Rydberg blockade on an 8-site patch of the maple-leaf lattice, at detuning Δ = 4

8 atoms sit on a triangular grid of spacing 1 (dots are empty):
   1   .
 2   3
   4   5
 6   7
   8   .
A radius of 1.3 blockades 13 pairs: 1–2, 1–3, 2–3, 2–4, 3–4, 3–5, 4–5, 4–6, 4–7, 5–7, 6–7, 6–8, 7–8. No such pair may be doubly excited. In units of half the Rabi frequency, H = −Σ σˣᵢ − Δk on the allowed configurations, where k counts excited atoms and Δ = 4. Bound the lowest energy E₀.

Bounds, including those on Hψ/ψ, ⟨k⟩ and the cliques' levels, are rounded outwards (lower ones down, upper ones up). Widths come from the printed bounds.

Keeping the blockade only inside the cliques {1,2}, {3,4,5}, {6,7,8} enlarges the space, which can only lower the energy. Each clique is then a superatom whose drive grows as √size, with lowest level −(4 + √(16 + 4×3))/2 > −4.646 and −(4 + √(16 + 4×2))/2 > −4.45, so E₀ ≥ −2×4.646 − 4.45 = −13.742.

Off-diagonal elements are ≤ 0, so E₀ ≥ min Hψ/ψ for any ψ > 0 (Barta). The N(k) configurations with k excitations leave at most F(k) atoms free to be excited. Take ψ = 1.7ᵏ. Then Hψ/ψ (last column) is lowest for an excited set that leaves the most free:
k | N | such a set | its free atoms | F | −k/1.7 − 4k − 1.7F ≥
0 | 1 | {} | {1…8} | 8 | −13.6
1 | 8 | {1} | {4…8} | 5 | −13.09
2 | 15 | {1,5} | {6,8} | 2 | −12.58
3 | 5 | {1,4,8} | {} | 0 | −13.77
So this ψ gives E₀ ≥ −13.77. From above, ψ = 3.8ᵏ weights the rows by N×14.44ᵏ ≈ 1, 116, 3128, 15,055. The unrounded weights give ⟨k⟩ ≥ 2.816, so E₀ ≤ −(4 + 2/3.8)⟨k⟩ ≤ −12.74.

Now let ψ be any function of k. Barta gives E₀ ≥ −13.41 if every ratio r(k) = ψ(k+1)/ψ(k) has F(k)r(k) ≤ 13.41 − 4k − k/r(k−1). Rounding each down:
  r(0) = 13.41/8 → 1.676
  r(1) = (13.41 − 4 − 1/1.676)/5 → 1.762
  r(2) = (13.41 − 8 − 2/1.762)/2 → 2.137
and finally 13.41 − 12 − 3/2.137 ≈ 0.0062 ≥ 0. This is a tridiagonal eigenproblem with squared off-diagonals (k+1)F(k) = 8, 10, 6. Rayleigh's upper bound replaces F(k) by its mean (k+1)N(k+1)/N(k), giving 8, 2²×15/8 ≈ 7.50, 3²×5/15 ≈ 3.00.

Or each excited atom brings its own factor:
atoms | neighbours | factor | true occupation ≈
1, 8 | 1: {2,3} | 2.11 | 0.55
2, 6 | 2: {1,3,4} | 2.11 | 0.36
5 | 5: {3,4,7} | 2.11 | 0.86
3, 7 | 3: {1,2,4,5} | 0.37 | 0.0003
4 | 4: {2,3,5,6,7} | 2.11 | 0.07
Of the 29 configurations, none is worse than the first of these three:
  {2,5,6} excited, none free: −12 − 3/2.11 ≥ −13.422
  {1,5,6} excited, none free: −12 − 3/2.11 ≥ −13.422
  {1,5,8} excited, none free: −12 − 3/2.11 ≥ −13.422
So E₀ ≥ −13.422, against −13.77 with one factor.

Barta's and Rayleigh's bounds, each optimized separately, with parameters counted after symmetry and widths relative to the 1.1713 that driving provably gains below −12:
  ψ(k), from the two tridiagonal eigenvalues (3 parameters): [−13.4052, −12.7776], 54%
  a factor per excited atom (5 parameters): [−13.4195, −13.1567], 22%
  × a function of k (7 parameters): [−13.3558, −13.1568], 17%
  × a factor per free atom (11 parameters): [−13.2053, −13.1705], 3.0%
  × pair factors at distance 2 in the blockade graph (14 parameters): [−13.1915, −13.1708], 1.8%
  eigenvector (all 29 configurations): [−13.1714, −13.1713]

Eigenvectors also give E₀ ≥ −12.4864 at Δ = 3.75 and −13.8625 at 4.25. By concavity in Δ, the ground state's ⟨k⟩ lies between 4(13.1713 − 12.4864) = 2.7396 and 4(13.8625 − 13.1713) = 2.7648. So a measurement finds one of the 5 maximum independent sets with probability ≥ ⟨k⟩ − 2 ≥ 0.7396 (numerically 0.77).